A conformal image of the disc, of degree 9 and with twofold symmetry

The region is the image of |z| < 1 under f = z + z³/3 + 3z⁵/20 + z⁷/28 + z⁹/36. Bound the lowest eigenvalue λ of the continuum −∇² with a hard wall.

Bounds are rounded outwards (lower ones down, upper ones up). Gaps and percentages come from the printed bounds.

Here f′ = 1 + z² + 3z⁴/4 + z⁶/4 + z⁸/4. As (1 − z²)f′ = 1 − z⁴/4 − z⁶/2 − z¹⁰/4 has a positive real part, f is close-to-convex and so one-to-one (Kaplan). Pulled back to the disc, with z = r exp(iθ), the problem is −∇²ψ = λ|f′|²ψ. The area is π(1 + 1/3 + 9/80 + 1/112 + 1/144) ≤ 1.46171π, so with j = 2.4048255…, Faber–Krahn gives λ ≥ j²/1.46171 ≥ 3.956. The trial state 1 − r² gives λ ≤ 1/(1/6 + 1/60 + 3/1120 + 1/8064 + 1/15840) ≤ 5.371. The torsion function solves −∇²w₁ = |f′|² term by term:

source | term of w₁ | ∫source×w₁/π
1 | (1 − r²)/4 | 0.150973
r⁴ | (1 − r⁶)/36 | 0.026757
9r⁸/16 | 9(1 − r¹⁰)/1600 | 0.006211
r¹²/16 | (1 − r¹⁴)/3136 | 0.000377
r¹⁶/16 | (1 − r¹⁸)/5184 | 0.000237
2r² × cos 2θ | (r² − r⁴)/6 × cos 2θ | 0.018729
3r⁶/2 × cos 2θ | (r² − r⁸)/40 × cos 2θ | 0.005817
3r¹⁰/8 × cos 2θ | 3(r² − r¹²)/1120 × cos 2θ | 0.000795
r¹⁴/8 × cos 2θ | (r² − r¹⁶)/2016 × cos 2θ | 0.000167
3r⁴/2 × cos 4θ | 3(r⁴ − r⁶)/40 × cos 4θ | 0.002366
r⁸/2 × cos 4θ | (r⁴ − r¹⁰)/168 × cos 4θ | 0.000430
3r¹²/8 × cos 4θ | (r⁴ − r¹⁴)/480 × cos 4θ | 0.000203
r⁶/2 × cos 6θ | (r⁶ − r⁸)/56 × cos 6θ | 0.000129
r¹⁰/2 × cos 6θ | (r⁶ − r¹²)/216 × cos 6θ | 0.000082
r⁸/2 × cos 8θ | (r⁸ − r¹⁰)/72 × cos 8θ | 0.000039

The last column adds up to m₁ ≤ 0.21332. The disc with the same torsional rigidity πm₁ has a lower level (Kohler-Jobin), so λ ≥ j²/√(8m₁) ≥ 4.4269. Iterate −∇²wₙ₊₁ = |f′|²wₙ exactly, with mₙ = ∫|f′|²wₙ/π and m₀ = area/π. Then wₙ has the energy m₂ₙ₋₁/m₂ₙ, an upper bound, and the variance m₂ₙ₋₂/m₂ₙ − (m₂ₙ₋₁/m₂ₙ)². From below, Payne–Rayner's (∫ψ)² ≥ (4π/λ)∫ψ² gives λ²ⁿ⁺¹ ≥ 4/m₂ₙ, and Temple can use λ₂ ≥ 7.91, twice Faber–Krahn's bound (Krahn–Szegő).

n | m₂ₙ₋₁ | m₂ₙ | variance | Payne–Rayner | Temple | upper | Temple's gap/upper | time so far
1 | 0.213313 | 0.0411957 | 8.67 | 4.5962 | 2.004 | 5.179 | 61% | 5 ms
2 | 0.00822750 | 0.00165528 | 0.182 | 4.7493 | 4.908 | 4.9705 | 1.3% | 30 ms
3 | 0.000333717 | 6.73246×10⁻⁵ | 0.0163 | 4.8082 | 4.9513 | 4.9569 | 0.11% | 90 ms

The best mixtures of the first two, three and four iterates put λ in [4.924, 4.961], [4.95438, 4.95518] and [4.955130, 4.955134]. Against the last upper bound, Faber–Krahn is 20% too low, and Kohler-Jobin 11%.